The Neumann gap of a polyomino of 19 squares

· · · A · · · ·
B C D E · · F ·
· G H I J K L M
N O P · Q R · ·
· · S · · · · ·

With ∂ψ/∂n = 0 on the boundary of these 19 unit squares, the continuum −∇² has λ₁ = 0. Bound λ₂. How good are the upper bounds from its area and moments?

Bounds are rounded outwards (lower ones down, upper ones up). Widths and ratios come from the printed bounds.

Let m be the mean of ψ on a square. Over adjacent pairs, Σ(m − m′)² ≤ ∫|∇ψ|², and the variance within the squares is at most ∫|∇ψ|²/π². Adding the variances between and within them gives 1/λ₂ ≤ 1/a + 1/π², where a is the gap of the squares' graph Laplacian.

Dropping CG, DH, OP and QR leaves a tree. Join every pair of squares by its path. By Cauchy–Schwarz, 19/a is at most the largest total length of the paths through one link.

link | smaller side | sizes | each side's summed distances to it | total length
IJ | FJKLMQR | 7, 12 | 12, 27 | 7×12 + 12×12 + 7×27 = 417
HI | GHNOPS | 6, 13 | 9, 31 | 6×13 + 13×9 + 6×31 = 381
JK | FKLMR | 5, 14 | 6, 40 | 5×14 + 14×6 + 5×40 = 354
EI | ABCDE | 5, 14 | 7, 34 | 5×14 + 14×7 + 5×34 = 338
KL | FLM | 3, 16 | 2, 55 | 3×16 + 16×2 + 3×55 = 245
DE | BCD | 3, 16 | 3, 49 | 3×16 + 16×3 + 3×49 = 243
GH | GNO | 3, 16 | 3, 47 | 3×16 + 16×3 + 3×47 = 237
CD | BC | 2, 17 | 1, 65 | 2×17 + 17×1 + 2×65 = 181
GO | NO | 2, 17 | 1, 63 | 2×17 + 17×1 + 2×63 = 177
HP | PS | 2, 17 | 1, 50 | 2×17 + 17×1 + 2×50 = 151
BC | B | 1, 18 | 0, 82 | 18 + 82 = 100
NO | N | 1, 18 | 0, 80 | 18 + 80 = 98
FL | F | 1, 18 | 0, 72 | 18 + 72 = 90
LM | M | 1, 18 | 0, 72 | 18 + 72 = 90
PS | S | 1, 18 | 0, 67 | 18 + 67 = 85
KR | R | 1, 18 | 0, 59 | 18 + 59 = 77
AE | A | 1, 18 | 0, 54 | 18 + 54 = 72
JQ | Q | 1, 18 | 0, 50 | 18 + 50 = 68

So a ≥ 19/417 and λ₂ ≥ 0.0453. The full Laplacian has the diagonal (1, 1, 3, 3, 3, 1, 3, 4, 3, 3, 3, 3, 1, 1, 3, 3, 2, 2, 1). With 0.0905 taken off it, the pivots are 0.910, 0.910, 1.81, 2.36, 1.39, 0.910, 2.19, 2.58, 1.41, 2.20, 2.45, 1.40, 0.197, 0.910, 1.05, 0.167, −0.370, 17.4, 0.0016. Only Q's is negative, so a > 0.0905 and λ₂ ≥ 0.0896. From above, try a bilinear ψ with these corner values:

  ·   ·   ·  −6  −6   ·   ·   ·   ·
−13 −12 −10  −6  −5   ·  23  22   ·
−13 −12 −10  −6   0  12  20  22  24
−14 −13 −11  −7   6  12  17  23  24
−14 −13 −12 −12  11  12  14   ·   ·
  ·   · −13 −13   ·   ·   ·   ·   ·

Summed from A to S, ∫|∇ψ|² = (4 + 6 + 24 + 96 + 136 + 24 + 30 + 102 + 628 + 576 + 276 + 118 + 16 + 6 + 16 + 94 + 136 + 96 + 6)/6 = 1195/3, ∫ψ² = (1192 + 5628 + 4368 + 2352 + 712 + 17040 + 4776 + 2652 + 412 + 2304 + 8508 + 15184 + 19468 + 6564 + 5410 + 4012 + 3844 + 6852 + 5628)/36 = 58453/18 and ∫ψ = 1/4. Without its mean, ψ gives λ₂ ≤ 0.123. On triangles of diameter h, Crouzeix–Raviart elements with Liu's correction, and conforming linear ones, give these lower and upper bounds:

h | edges | lower | upper | width/upper | time
1 | 130 | 0.097 | 0.126 | 23% | 10 ms
1/2 | 488 | 0.105 | 0.117 | 10% | 20 ms
1/4 | 1888 | 0.1086 | 0.1133 | 4.1% | 50 ms
1/8 | 7424 | 0.1100 | 0.1119 | 1.7% | 0.3 s (also bounding λ₃ to λ₆)

From the picture's lower left corner, the centroid is (7/2, 5/2), the variances of x and y are 955/228 and 235/228, and their covariance is 2/19. So x, less its mean, gives λ₂ ≤ 0.239, which is 2.1 times the table's 0.1119. The disc of equal area (Szegő–Weinberger) gives 1.8412²π/19 ≤ 0.561, or 5.0 times.